Ground-state bootstrap of a chain of quartic oscillators

On the whole of ℝ⁴, with ħ = 1, H = ½(p_x² + p_y² + p_z² + p_w²) + V and
  V = (x⁴ + y⁴ + z⁴ + w⁴) + (xy + yz + zw).
Bound the ground energy E₀ on both sides.

Bounds, including derived ones, are rounded outwards (lower ones down, upper ones up). Widths, growth factors and percentages come from the printed numbers, and keep two significant digits.

Expanded, V = x⁴ + y⁴ + z⁴ + w⁴ + xy + yz + zw. The ground state is invariant under (x, y, z, w) → (−x, −y, −z, −w) and (x, y, z, w) → (w, z, y, x). The partial derivatives of V are
  V_x = 4x³ + y
  V_y = 4y³ + x + z
  V_z = 4z³ + y + w
  V_w = 4w³ + z
Stationarity, ⟨[H, O]⟩ = 0, gives
  O = xp_x: ⟨p_x²⟩ = 4⟨x⁴⟩ + ⟨xy⟩
  O = yp_y: ⟨p_y²⟩ = 4⟨y⁴⟩ + ⟨xy⟩ + ⟨yz⟩
  O = xp_y − yp_x: −4⟨x³y⟩ + 4⟨xy³⟩ + ⟨x²⟩ + ⟨xz⟩ − ⟨y²⟩ = 0
  O = xp_z − zp_x: −4⟨x³z⟩ + 4⟨xz³⟩ + ⟨xy⟩ + ⟨xw⟩ − ⟨yz⟩ = 0
  O = yp_w − wp_y: −4⟨y³w⟩ + 4⟨yw³⟩ − ⟨xw⟩ + ⟨yz⟩ − ⟨zw⟩ = 0
  O = zp_w − wp_z: −4⟨z³w⟩ + 4⟨zw³⟩ − ⟨yw⟩ + ⟨z²⟩ − ⟨w²⟩ = 0
So E₀ = ⟨ε⟩, with ε = 3x⁴ + 3y⁴ + 3z⁴ + 3w⁴ + 2xy + 2yz + 2zw.

Every state has ⟨O†O⟩ ≥ 0, and the ground state also has ⟨O†[H, O]⟩ ≥ 0, as O cannot lower its energy. For O = ∂_x + W, with a polynomial W, these are ⟨P⟩ ≥ 0 and ⟨N⟩ ≥ 0, where
  P = xV_x + W² − W_x, N = ½V_xx − 2WV_x + 0.5|∇W|², and likewise in the other variables.

From below:
  O = ∂_x + 1.3x + 0.4y − 0.1z: P₁ = 4x⁴ + 1.69x² + 2.04xy − 0.26xz + 0.16y² − 0.08yz + 0.01z² − 1.3
  O = ∂_y + 0.4x + 1.3y + 0.4z − 0.1w: P₂ = 4y⁴ + 0.16x² + 2.04xy + 0.32xz − 0.08xw + 1.69y² + 2.04yz − 0.26yw + 0.16z² − 0.08zw + 0.01w² − 1.3
  O = ∂_z − 0.1x + 0.4y + 1.3z + 0.4w: P₃ = 4z⁴ + 0.01x² − 0.08xy − 0.26xz − 0.08xw + 0.16y² + 2.04yz + 0.32yw + 1.69z² + 2.04zw + 0.16w² − 1.3
  O = ∂_w − 0.1y + 0.4z + 1.3w: P₄ = 4w⁴ + 0.01y² − 0.08yz − 0.26yw + 0.16z² + 2.04zw + 1.69w² − 1.3
  ε − 0.5P₁ − 0.5P₂ − 0.5P₃ − 0.5P₄ = x⁴ + y⁴ + z⁴ + w⁴ − 0.93x² + 0.1xz + 0.08xw − 1.01y² + 0.04yz + 0.1yw − 1.01z² − 0.93w² + 2.6
This is 1.47 plus a sum of squares, whose exact Gram matrix has size 9.
Hence E₀ ≥ 1.47.

From above:
  O = ∂_x + 2.7x + 0.1y: N₅ = −21.6x⁴ − 0.8x³y + 6x² − 5.4xy − 0.2y² + 3.65
  O = ∂_y + 0.1x + 2.8y + 0.1z: N₆ = −0.8xy³ − 22.4y⁴ − 0.8y³z − 0.2x² − 5.6xy − 0.4xz + 6y² − 5.6yz − 0.2z² + 3.93
  O = ∂_z + 0.1y + 2.8z + 0.1w: N₇ = −0.8yz³ − 22.4z⁴ − 0.8z³w − 0.2y² − 5.6yz − 0.4yw + 6z² − 5.6zw − 0.2w² + 3.93
  O = ∂_w + 0.1z + 2.7w: N₈ = −0.8zw³ − 21.6w⁴ − 0.2z² − 5.4zw + 6w² + 3.65
  −ε − 0.18N₅ − 0.17N₆ − 0.17N₇ − 0.18N₈ = 0.888x⁴ + 0.144x³y + 0.136xy³ + 0.808y⁴ + 0.136y³z + 0.136yz³ + 0.808z⁴ + 0.136z³w + 0.144zw³ + 0.888w⁴ − 1.046x² − 0.076xy + 0.068xz − 0.95y² − 0.096yz + 0.068yw − 0.95z² − 0.076zw − 1.046w² − 2.6502
This is −4.03 plus a sum of squares, whose exact Gram matrix has size 10.
Hence E₀ ≤ 4.03.

Give weight 1 to x, y, z and w and weight 2 to each momentum. Both conditions, for all O up to a total weight, and stationarity, for products of two such O, form a semidefinite program in the moments. Its least and greatest ⟨H⟩ bound E₀, and its duals are checked exactly. The width between the bounds is relative to the zero-point energy, E₀ − min V ≈ 3.20.

constraints | free moments | lower | upper | width | seconds
⟨V⟩ with position moments only | 25 | −0.6000 | none | — | 0.04
weight 2, without ⟨O†[H, O]⟩ ≥ 0 | 23 | 1.66 | none | — | 0.05
weight 2 (19 operators) | 23 | 1.66 | 3.88 | 0.69 | 0.08
weight 3 (55 operators) | 79 | 2.585 | 2.72 | 0.042 | 0.5
weight 4 (140 operators) | 209 | 2.596146 | 2.5986 | 7.7×10⁻⁴ | 11

Trial states give E₀ ≤ 2.672 (Hartree product) and E₀ ≤ 2.596209 (15 oscillator states a variable). The bootstrap's upper bound passes the first at weight 4.

With constraints left out at weight 3, each bound's distance from the opposite end of the best interval, [2.596146, 2.596209], grows by the factor in brackets:

restriction | lower | upper
no O above weight 2 mixes variables | 2.580 (×1.4) | 2.76 (×1.3)
⟨O†O⟩ only without momenta | 0.55 (×180) | 3.76 (×9.4)
⟨O†[H, O]⟩ ≥ 0 only to weight 2, stationarity kept | 1.66 (×84) | 3.88 (×10)
⟨O†O⟩ only to weight 2 | 1.66 (×84) | 3.88 (×10)
no O of weight 3 acts on y or z | 2.11 (×43) | 3.30 (×5.7)

The same constraints bound other means. The further columns are uncertified.

mean of | certified at weight 3 | a loose optimum at weight 2, without ⟨O†[H, O]⟩ ≥ 0 | Hartree product state
x² | [0.281, 0.307] | 0.45 | 0.29
y² | [0.288, 0.323] | 0.50 | 0.29
xy | [−0.069, −0.038] | −0.17 | 0 within 10⁻⁴
yw | [−0.001, 0.033] | 0.089 | 0 within 10⁻⁴
x⁴ | [0.233, 0.250] | 0.20 | 0.22
p_x² | [0.888, 0.932] | 0.64 | 0.89

The covariance of x and y is in [−0.069, −0.038], so they are anticorrelated. The variance of y is at least 0.288, so the dipole sum rule makes its polarizability at least 4 × 0.288² ≥ 0.331. A Gaussian with variances 0.28, 0.28, 0.28 and 0.28 gives E₀ ≤ 2.727, above the best upper bound by 4.1% of the zero-point energy.